The first electron miniband of a GaAs/AlGaAs superlattice with seven layers in 21.2 nm

At zero in-plane momentum, an electron's envelope u(z) has H = −(d/dz) p (d/dz) + V, with p = (38.1/m) meV nm² for a relative mass m. These model layers repeat without end:

layer | material | d (nm) | V (meV) | m
1 | Al0.4Ga0.6As | 2 | 330 | 0.1
2 | GaAs | 6 | 0 | 0.067
3 | Al0.2Ga0.8As | 1.2 | 165 | 0.084
4 | GaAs | 4 | 0 | 0.067
5 | Al0.1Ga0.9As | 2 | 85 | 0.075
6 | Al0.4Ga0.6As | 1 | 330 | 0.1
7 | GaAs | 5 | 0 | 0.067

Enclose miniband 1 for all Bloch vectors, in meV.

All bounds are rounded outwards (lower ones down, upper ones up). Widths, gaps and percentages come from the printed bounds.

A free (Neumann) cut lets u jump, so it can only lower the levels. A hard (Dirichlet) one forces u = 0, and can only raise them. Neither leaves any dependence on the Bloch vector. Cutting all seven interfaces leaves boxes with levels V + p(jπ/d)², from j = 0 if free and j = 1 if hard. Here p ≈ 381.0, 568.7, 453.6, 568.7, 508.0, 381.0, 568.7 and pπ²/d² ≈ 940.1, 155.9, 3109, 350.8, 1253, 3760, 224.5. Rounded outwards, the free levels start 0, 0 and the hard ones 156, 225.

Cutting through the middles of layers 1, 3 and 6 leaves three wells.

between layers | lowest free levels ≥ | lowest hard levels ≤
1 and 3 | 35.9, 189.3 | 90.6, 367.4
3 and 6 | 45.1 | 116.9
6 and 1 | 54.2 | 120.1

Sorted, these put miniband 1 in [35.9, 90.6] and miniband 2 above 45.1, which doesn't separate them.

Each level is certified by a count. A layer's solution with end values u and w gives ⟨H − E⟩ = a(u² + w²) − 2buw, where q = √(|E − V|/p), a = pq cot qd and b = pq/sin qd (hyperbolic if E < V). Adding these forms gives an exact Schur complement, a cyclic matrix in which neighbouring interfaces couple by −b (the last by +b if u is antiperiodic). So the levels below E number Σ ⌊qd/π⌋, over layers with E > V, plus that matrix's negative pivots (Wittrick–Williams).

By Floquet theory the bottom of miniband 1 is the first periodic level. At E = 41.6, with p and q unrounded in the later columns:

layer | E − V | q | qd | a | b
1 | −288.4 | 0.8700 | 1.740 | 352.553 | 120.054
2 | 41.6 | 0.2705 | 1.623 | −8.010 | 154.014
3 | −123.4 | 0.5216 | 0.626 | 426.093 | 354.379
4 | 41.6 | 0.2705 | 1.082 | 81.823 | 174.216
5 | −43.4 | 0.2923 | 0.585 | 282.295 | 240.090
6 | −288.4 | 0.8700 | 0.870 | 472.607 | 336.864
7 | 41.6 | 0.2705 | 1.352 | 34.142 | 157.549

From the interface before layer 1, the diagonal is 386.695, 344.543, 418.083, 507.916, 364.118, 754.902, 506.749 and the corner entry −157.549. These rounded entries have pivots 387, 307, 341, 140, 147, 362, 3.0, of the same signs as the exact ones, so the count is 0 + 0 = 0 and the bottom is above 41.6.

The top of miniband 1 is the first antiperiodic level. At E = 44:

layer | E − V | q | qd | a | b
1 | −286 | 0.8664 | 1.733 | 351.40 | 120.48
2 | 44 | 0.2782 | 1.669 | −15.58 | 158.95
3 | −121 | 0.5165 | 0.620 | 425.18 | 354.82
4 | 44 | 0.2782 | 1.113 | 78.00 | 176.37
5 | −41 | 0.2841 | 0.568 | 280.76 | 240.83
6 | −286 | 0.8664 | 0.866 | 471.88 | 337.20
7 | 44 | 0.2782 | 1.391 | 28.78 | 160.78

From the interface before layer 1, the diagonal is 380.18, 335.82, 409.60, 503.18, 358.76, 752.64, 500.66 and the corner entry 160.78. These rounded entries have pivots 380, 298, 325, 115, 89.4, 104, −54.6, of the same signs as the exact ones, so the count is 0 + 1 = 1 and the top is below 44.

Bisecting on the same count gives the levels for each choice of cut:

cut at | bottom ≥ | top ≤ | excess over the last row's width | time
every interface | 0 | 156 | 6712% | –
every barrier | 35.9 | 90.6 | 2289% | 0.2 s
middle of layer 1 only | 40.39 | 45.74 | 134% | 0.1 s on average
middle of layer 2 only | 34.7 | 61.7 | 1079% | –
middle of layer 3 only | 39.1 | 68.3 | 1175% | –
middle of layer 4 only | 37.6 | 57.1 | 752% | –
middle of layer 5 only | 34.1 | 48.4 | 524% | –
middle of layer 6 only | 41.49 | 44.96 | 52% | –
middle of layer 7 only | 41.58 | 43.93 | 2.6% | –
no cut | 41.62 | 43.91 | – | 0.1 s

The free cut in layer 3 loses about 2.5 at the bottom. Adding γu² just after it and subtracting γu² just before it changes nothing in the uncut crystal, but makes the bound 40.73 at γ = −13, 41.62 at γ = −25 and 37.69 at γ = −51 meV nm. These γ are chosen from the uncut crystal's edge state, as about half, once and twice its p(du/dz)/u ≈ −25.3 there.

With no cut, the bottom is also at most 41.63 and the top at least 43.90, so the width lies in [2.27, 2.29]. Miniband 2 starts in [68.67, 68.68], so the gap above lies in [24.76, 24.78].